Ground-state bootstrap of coupled anharmonic modes

On the whole of ℝ², with ħ = 1, H = p_x² + 0.5p_y² + V and
  V = 0.5x⁴ + 0.5y² + 0.25y⁴ − 0.5x²y − 0.5xy².
Bound the ground energy E₀ on both sides.

Bounds, including derived ones, are rounded outwards (lower ones down, upper ones up). Widths, growth factors and percentages come from the printed numbers, and keep two significant digits.

The partial derivatives of V are
  V_x = 2x³ − xy − 0.5y²
  V_y = y³ − 0.5x² − xy + y
Stationarity, ⟨[H, O]⟩ = 0, gives
  O = xp_x: ⟨p_x²⟩ = ⟨x⁴⟩ − 0.5⟨x²y⟩ − 0.25⟨xy²⟩
  O = yp_y: ⟨p_y²⟩ = ⟨y⁴⟩ − 0.5⟨x²y⟩ − ⟨xy²⟩ + ⟨y²⟩
  O = p_x: 2⟨x³⟩ − ⟨xy⟩ − 0.5⟨y²⟩ = 0
  O = p_y: ⟨y³⟩ − 0.5⟨x²⟩ − ⟨xy⟩ + ⟨y⟩ = 0
So E₀ = ⟨ε⟩, with ε = 1.5x⁴ + 0.75y⁴ − 1.25x²y − 1.25xy² + y².

Every state has ⟨O†O⟩ ≥ 0, and the ground state also has ⟨O†[H, O]⟩ ≥ 0, as O cannot lower its energy. For O = ∂_x + W, with a polynomial W, these are ⟨P⟩ ≥ 0 and ⟨N⟩ ≥ 0, where
  P = 0.5xV_x + W² − W_x, N = ½V_xx − 2WV_x + W_x² + 0.5W_y², and likewise in the other variables, with their own ⟨p²⟩ from above as the first term of P.

From below:
  O = ∂_x + 0.8x + 0.1x² − 0.3y²: P₁ = 1.01x⁴ − 0.06x²y² + 0.09y⁴ + 0.16x³ − 0.5x²y − 0.73xy² + 0.64x² − 0.2x − 0.8
  O = ∂_y + 1.2y − 0.4x² + 0.1y²: P₂ = 0.16x⁴ − 0.08x²y² + 1.01y⁴ − 1.46x²y − xy² + 0.24y³ + 2.44y² − 0.2y − 1.2
  ε − P₁ − 0.5P₂ = 0.41x⁴ + 0.1x²y² + 0.155y⁴ − 0.16x³ − 0.02x²y − 0.02xy² − 0.12y³ − 0.64x² − 0.22y² + 0.2x + 0.1y + 1.4
This equals 1.01 + vᵀGv, where the positive pivots of G's Gaussian elimination show that it is a sum of squares:
  v = (y², x², y, x, 1), G = [0.155, 0.05, −0.06, −0.01, −0.13; 0.05, 0.41, −0.01, −0.08, −0.35; −0.06, −0.01, 0.04, 0, 0.05; −0.01, −0.08, 0, 0.06, 0.1; −0.13, −0.35, 0.05, 0.1, 0.39], pivots ≈ 0.16, 0.39, 0.017, 0.044, 0.013
Hence E₀ ≥ 1.01.

From above:
  O = ∂_x + 1.8x: N₃ = −7.2x⁴ + 3.6x²y + 1.8xy² + 3x² − 0.5y + 3.24
  O = ∂_y + 1.9y: N₄ = −3.8y⁴ + 1.9x²y + 3.8xy² − 2.3y² − 0.5x + 2.305
  −ε − 0.26N₃ − 0.27N₄ + 0.03V_x + 0.04V_y = 0.372x⁴ + 0.276y⁴ + 0.06x³ − 0.199x²y − 0.244xy² + 0.04y³ − 0.8x² − 0.07xy − 0.394y² + 0.135x + 0.17y − 1.46475
This equals −2.2 + vᵀGv:
  v = (y², x², y, x, 1), G = [0.276, 0, 0.02, −0.122, −0.23; 0, 0.372, −0.0995, 0.03, −0.44; 0.02, −0.0995, 0.066, −0.035, 0.085; −0.122, 0.03, −0.035, 0.08, 0.0675; −0.23, −0.44, 0.085, 0.0675, 0.73525], pivots ≈ 0.28, 0.37, 0.038, 0.015, 0.014
Hence E₀ ≤ 2.2.

Give weight 1 to x and y and weight 2 to each momentum. Both conditions, for all O up to a total weight, and stationarity, for products of two such O, form a semidefinite program in the moments. Its least and greatest ⟨H⟩ bound E₀, and its duals are checked exactly. The width between the bounds is relative to the zero-point energy, E₀ − min V ≈ 1.43.

constraints | free moments | lower | upper | width | seconds
⟨V⟩ with position moments only | 14 | −0.0001 | none | — | 0.01
weight 2, without ⟨O†[H, O]⟩ ≥ 0 | 11 | 1.11 | none | — | 0.02
weight 2 (8 operators) | 17 | 1.11 | 2.05 | 0.66 | 0.03
weight 3 (16 operators) | 35 | 1.4244 | 1.469 | 0.031 | 0.07
weight 4 (30 operators) | 52 | 1.428800 | 1.42951 | 5.0×10⁻⁴ | 0.3
weight 5 (50 operators) | 85 | 1.42882451 | 1.4288258 | 9.0×10⁻⁷ | 2
weight 6 (80 operators) | 115 | 1.42882455 | 1.42882457 | 1.4×10⁻⁸ | 8

Trial states give E₀ ≤ 1.442 (Hartree product) and E₀ ≤ 1.42882456 (44 oscillator states a variable). The bootstrap's upper bound passes the first at weight 4.

With constraints left out at weight 4, each bound's distance from the opposite end of the best interval, [1.42882455, 1.42882456], grows by the factor in brackets:

restriction | lower | upper
momenta appear in no product | 1.417 (×480) | 1.99 (×820)
no product of two momenta | 1.42863 (×7.9) | 1.42968 (×1.2)
no O above weight 2 mixes variables | 1.42843 (×16) | 1.441 (×18)
⟨O†O⟩ only without momenta | 1.24 (×7700) | 1.515 (×130)
no O of weight 4 acts on x | 1.4259 (×120) | 1.460 (×45)

The same constraints bound other means. The further columns are uncertified.

mean of | certified at weight 4 | a loose optimum at weight 2, without ⟨O†[H, O]⟩ ≥ 0 | Hartree product state
x | [0.08941, 0.09026] | 0.073 | 0.081
y | [0.13278, 0.13328] | 0.17 | 0.12
x² | [0.4778, 0.4791] | 0.66 | 0.47
y² | [0.38578, 0.38625] | 0.45 | 0.37
xy | [0.03486, 0.03521] | 0.062 | 0.0099
x⁴ | [0.61502, 0.61561] | 0.46 | 0.59
p_x² | [0.55354, 0.55398] | 0.38 | 0.55

The covariance of x and y is in [0.02283, 0.02334], so they are correlated. The variance of x is at least 0.469, so the dipole sum rule makes its polarizability at least 2 × 0.469² ≥ 0.439. A Gaussian with variances 0.44 and 0.35, centred at (0.07, 0.11), gives E₀ ≤ 1.4644, above the best upper bound by 2.5% of the zero-point energy.